Zero-point energy of ⁶⁹Ga³²S⁺ from local energies

The ³Π state of ⁶⁹Ga³²S⁺, not rotating and with electron spin ignored, is modelled in cm⁻¹ on the whole line by

H = −5.218 d²/dx² + V, V = 2649y² + 220y³ + 50y⁴, y = 1 − e⁻ˣ < 1.

Here x = 2.6(r − 2.334) for a bond length r in Å, and the reduced mass 21.841 u gives the kinetic coefficient K = 5.218. V was fitted to B3LYP/def2-TZVPP energies from 2.14 to 2.74 Å (rms error 2 cm⁻¹ about its unrounded minimum) and made to keep a single well outside that range; the rounded numbers define H.

Enclose the lowest eigenvalue E₀, and test the spectroscopic formulas for ⁶⁹Ga³²S⁺ against it. All claims are about this model, not about experiment.

Bounds, including any figure marked "at least", are rounded outwards (lower ones down, upper ones up). Slacks and percentages come from the printed numbers.

Expanding, V = 2649(x² − 0.9169x³ + 0.4776x⁴ + …). Perturbation theory then gives levels Y₀₀ + ωₑ(v + ½) − ωₑxₑ(v + ½)², with ωₑ = 2√(5.218·2649) = 235.138104, ωₑxₑ = 4.487713 and Dunham's constant Y₀₀ = −0.025109.

A Morse curve D(y − η)² has levels (2v + 1)√(KD)(1 − η) − K(v + ½)². With D = 2413.7 and η = −0.0031, V minus that curve is about −0.0232 − 14.96y + 235.3y² + 220y³ + 50y⁴, which is at least −0.26 (lowest at y = 0.030). So

E₀ ≥ √(5.218·2413.7)·1.0031 − 5.218/4 − 0.26 ≥ 111.0.

For A = d/dx + W(y), H = K A†A + U with U = V − KW² + K(1 − y)dW/dy, so E₀ ≥ min U. A linear W repeats the Morse comparison. A term wy² in W would cancel the 220y³ at w ≈ 0.936, and keeps U bounded below for |w| < √(50/5.218) = 3.10. Take

W = −0.45847 + 22.518y + 0.934y²,
U ≈ 116.4021 − 0.01224y − 2.119y² + 0.512y³ + 45.45y⁴.

U has minima 116.3774 at y = −0.156 and 116.3773 at y = 0.150, so E₀ ≥ 116.377. That removes 99% of the Morse bound's slack. It is still 0.045 under the best upper bound below, 116.421693. In an uncertified grid solution the discarded K⟨A†A⟩ accounts for 5.1×10⁻⁵ cm⁻¹, and the rest is the mean of U above the bound.

From above, take φ = exp(−22.06x − 22.5e⁻ˣ). Integrating by parts, 45⟨yⁿ⁺¹⟩ = (0.88 − n)⟨yⁿ⟩ + n⟨yⁿ⁻¹⟩, so ⟨y⟩ = 0.01956, ⟨y²⟩ = 0.02217007, ⟨y³⟩ = 0.0003173 and ⟨y⁴⟩ = 0.001463. The kinetic energy is 5.218·22.06/2, and

E₀ ≤ ⟨H⟩ ≈ 57.55454 + 58.72853 + 0.06982 + 0.07315, at most 116.4261.

The local energy Hφ/φ ≈ 116.39 − 14.09y + 7.388y² + 220y³ + 50y⁴ has variance σ² = 2.9637. Also V ≥ 2427(y + 0.01)² − 2.7, which puts E₁ above 326.5. Temple's inequality, E₀ ≥ ⟨H⟩ − σ²/(E₁ − ⟨H⟩), then lowers ⟨H⟩ by 2.9637/(326.5 − 116.4261) ≈ 0.01411, to E₀ ≥ 116.4119.

Now multiply φ by a polynomial F(y). Any positive ψ gives Barta's bound E₀ ≥ min Hψ/ψ, which is the factorization with W = −ψ′/ψ; a linear program chooses F for it. Temple's bound uses the F of lowest energy (Ritz's). Each slack is the distance below 116.421693, relative to the anharmonic shift |E₀ − ωₑ/2| = 1.15.

degree ≤ | Barta | slack | Temple | slack | Ritz (upper) | time
0 | −1734.2 | 161000% | 116.4119 | 0.85% | 116.4261 | 300 ms
2 | 99.7 | 1450% | 116.4121 | 0.83% | 116.4261 | 500 ms
4 | 116.16 | 23% | 116.42154 | 0.013% | 116.421723 | 500 ms
6 | 116.409 | 1.1% | 116.421691 | 0.00017% | 116.421693 | 700 ms
8 | 116.42127 | 0.037% | 116.421692 | 8.7×10⁻⁵% | 116.421693 | 900 ms

Barta's certificate for degree ≤ 6 is F = 1 + 0.018847y − 0.00035y² − 0.3108y³ − 0.289y⁴ − 0.202y⁵. Its local energy dips to 116.4095 at y = −0.316, 116.4094 at y = −0.032 and 116.4096 at y = 0.208, while φ has an rms width of 0.15 in y. Sturm's theorem shows that neither F nor (H − 116.409)(Fφ)/φ has a root with y ≤ 1.

Barta's bound passes Temple's for φ alone at degree 8. For ⁶⁹Ga³²S⁺ the best enclosure is 116.421692 ≤ E₀ ≤ 116.421693 cm⁻¹. Hence ωₑ/2 = 117.57 is too high by at least 1.1, ωₑ/2 − ωₑxₑ/4 = 116.4471 is too high by at least 0.025 and ωₑ/2 − ωₑxₑ/4 + Y₀₀ = 116.422015 is too high by at least 0.00032.

Gaps and ratios use the printed bounds unless stated. Intermediate decimals and uncertified values are each rounded from full precision. The final lower bound is the table's at degree 8, and the worked certificates are lower rungs.